Temple's inequality by Wick ordering in three dimensions

(a) A particle in three dimensions has H = −∇² + V with V = x⁴/10 + x²y²/4 + y²z²/5 + z⁴/2 + x² + 4y² (ħ²/2m = 1). E₀ is its lowest energy. Enclose E₀ from the mean and variance of H in a Gaussian.
(b) As in (a), with V = x⁴/10 + x²y²/2 + y²z²/5 + z⁴/2 + x² + 4y².
(c) As in (a), with V = x⁴/10 + 2x²y² + y²z²/5 + z⁴/2 + x² + 4y².

Bounds are rounded outwards (lower ones down, upper ones up), and energy variances are rounded up. Gaps and percentages come from the rounded numbers as printed.

(a) The ground state is unchanged by every reversal of coordinates that keeps V; let E₁ be the next such level. With V₀ = x² + 4y² + z²,
  V − V₀ = x⁴/10 + (1/2)(z² − 1)² + x²y²/4 + y²z²/5 − 1/2
V₀'s first such excited state is the one that grows as x² times its Gaussian, at 1 + 2 + 1 + 2 + 2 = 8, so E₁ ≥ 8 − 1/2 = 15/2 = ρ. If E₁ ≥ ρ, then (H − E₀)(H − ρ) ≥ 0, so a state of mean energy η < ρ and variance σ² gives Temple's bounds η − σ²/(ρ − η) ≤ E₀ ≤ η.

If a Gaussian φ² gives x the variance α, the Wick powers :x²: = x² − α, :x³: = x³ − 3αx and :x⁴: = x⁴ − 6αx² + 3α² are orthogonal, with ⟨(:xⁿ:)²⟩ = n!αⁿ. Mixed powers are their products. In them, the constant term of Hφ/φ is η and the rest gives σ².

Take φ = e^(−x²/2 − y² − z²/2), with variances (1/2, 1/4, 1/2). Then
  Hφ/φ = x⁴/10 + x²y²/4 + y²z²/5 + z⁴/2 − z² + 4
    = (1/10):x⁴: + (1/4):x²y²: + (1/5):y²z²: + (1/2):z⁴: + (29/80):x²: + (9/40):y²: + (11/20):z²: + 641/160
  σ² = (1/10)²(3/2) + (1/4)²(1/16) + (1/5)²(1/16) + (1/2)²(3/2) + (29/80)²(1/2) + (9/40)²(1/8) + (11/20)²(1/2) ≤ 0.62
with 60% of that from :z⁴:. So η = 641/160 and E₀ ≥ 641/160 − 0.62/(15/2 − 641/160) > 3.828.

Take φ = e^(−3x²/5 − y² − 3z²/5), with variances (5/12, 1/4, 5/12). Then
  Hφ/φ = x⁴/10 + x²y²/4 + y²z²/5 + z⁴/2 − 11x²/25 − 36z²/25 + 22/5
    = (1/10):x⁴: + (1/4):x²y²: + (1/5):y²z²: + (1/2):z⁴: − (51/400):x²: + (3/16):y²: − (7/50):z²: + 3817/960
  σ² = (1/10)²(625/864) + (1/4)²(25/576) + (1/5)²(25/576) + (1/2)²(625/864) + (51/400)²(25/72) + (3/16)²(1/8) + (7/50)²(25/72) ≤ 0.21
with 86% of that from :z⁴:. So η = 3817/960 and E₀ ≥ 3817/960 − 0.21/(15/2 − 3817/960) > 3.916.

So 3.916 ≤ E₀ ≤ 3.977, a gap of 1.5% of the zero-point energy. Numerically (uncertified) E₀ ≈ 3.9562. On the same scale the lower bounds 3.828 and 3.916 miss it by 3.2% and 1.0%, and the upper bounds 4.007 and 3.977 by 1.3% and 0.53%.

(b) With V₀ = x² + 4y² + z²,
  V − V₀ = x⁴/10 + (1/2)(z² − 1)² + x²y²/2 + y²z²/5 − 1/2
V₀'s first such excited state is the one that grows as x² times its Gaussian, at 1 + 2 + 1 + 2 + 2 = 8, so E₁ ≥ 8 − 1/2 = 15/2 = ρ.

Take φ = e^(−x²/2 − y² − z²/2), with variances (1/2, 1/4, 1/2). Then
  Hφ/φ = x⁴/10 + x²y²/2 + y²z²/5 + z⁴/2 − z² + 4
    = (1/10):x⁴: + (1/2):x²y²: + (1/5):y²z²: + (1/2):z⁴: + (17/40):x²: + (7/20):y²: + (11/20):z²: + 323/80
  σ² = (1/10)²(3/2) + (1/2)²(1/16) + (1/5)²(1/16) + (1/2)²(3/2) + (17/40)²(1/2) + (7/20)²(1/8) + (11/20)²(1/2) ≤ 0.665
with 56% of that from :z⁴:. So η = 323/80 and E₀ ≥ 323/80 − 0.665/(15/2 − 323/80) = 17043/4432 > 3.845.

Take φ = e^(−5x²/8 − y² − 5z²/8), with variances (2/5, 1/4, 2/5). Then
  Hφ/φ = x⁴/10 + x²y²/2 + y²z²/5 + z⁴/2 − 9x²/16 − 25z²/16 + 9/2
    = (1/10):x⁴: + (1/2):x²y²: + (1/5):y²z²: + (1/2):z⁴: − (79/400):x²: + (7/25):y²: − (5/16):z²: + 501/125
  σ² = (1/10)²(384/625) + (1/2)²(1/25) + (1/5)²(1/25) + (1/2)²(384/625) + (79/400)²(8/25) + (7/25)²(1/8) + (5/16)²(8/25) ≤ 0.225
with 68% of that from :z⁴:. So η = 501/125 and E₀ ≥ 501/125 − 0.225/(15/2 − 501/125) > 3.943.

So 3.943 ≤ E₀ ≤ 4.008, a gap of 1.6% of the zero-point energy. Numerically (uncertified) E₀ ≈ 3.9818. On the same scale the lower bounds 3.845 and 3.943 miss it by 3.4% and 0.97%, and the upper bounds 4.038 and 4.008 by 1.4% and 0.66%.

(c) With V₀ = x² + 4y² + z²,
  V − V₀ = x⁴/10 + (1/2)(z² − 1)² + 2x²y² + y²z²/5 − 1/2
V₀'s first such excited state is the one that grows as x² times its Gaussian, at 1 + 2 + 1 + 2 + 2 = 8, so E₁ ≥ 8 − 1/2 = 15/2 = ρ.

Take φ = e^(−x²/2 − y² − z²/2), with variances (1/2, 1/4, 1/2). Then
  Hφ/φ = x⁴/10 + 2x²y² + y²z²/5 + z⁴/2 − z² + 4
    = (1/10):x⁴: + 2:x²y²: + (1/5):y²z²: + (1/2):z⁴: + (4/5):x²: + (11/10):y²: + (11/20):z²: + 169/40
  σ² = (1/10)²(3/2) + 2²(1/16) + (1/5)²(1/16) + (1/2)²(3/2) + (4/5)²(1/2) + (11/10)²(1/8) + (11/20)²(1/2) ≤ 1.27
with 30% of that from :z⁴:. So η = 169/40 and E₀ ≥ 169/40 − 1.27/(15/2 − 169/40) = 20107/5240 > 3.837.

Take φ = e^(−3x²/5 − 11y²/10 − 3z²/5), with variances (5/12, 5/22, 5/12). Then
  Hφ/φ = x⁴/10 + 2x²y² + y²z²/5 + z⁴/2 − 11x²/25 − 21y²/25 − 36z²/25 + 23/5
    = (1/10):x⁴: + 2:x²y²: + (1/5):y²z²: + (1/2):z⁴: + (291/1100):x²: + (23/300):y²: − (159/1100):z²: + 3649/880
  σ² = (1/10)²(625/864) + 2²(625/17424) + (1/5)²(625/17424) + (1/2)²(625/864) + (291/1100)²(25/72) + (23/300)²(25/242) + (159/1100)²(25/72) ≤ 0.366
with 49% of that from :z⁴:. So η = 3649/880 and E₀ ≥ 3649/880 − 0.366/(15/2 − 3649/880) > 4.037.

So 4.037 ≤ E₀ ≤ 4.147, a gap of 2.7% of the zero-point energy. Numerically (uncertified) E₀ ≈ 4.1171. On the same scale the lower bounds 3.837 and 4.037 miss it by 6.8% and 1.9%, and the upper bounds 4.225 and 4.147 by 2.6% and 0.73%.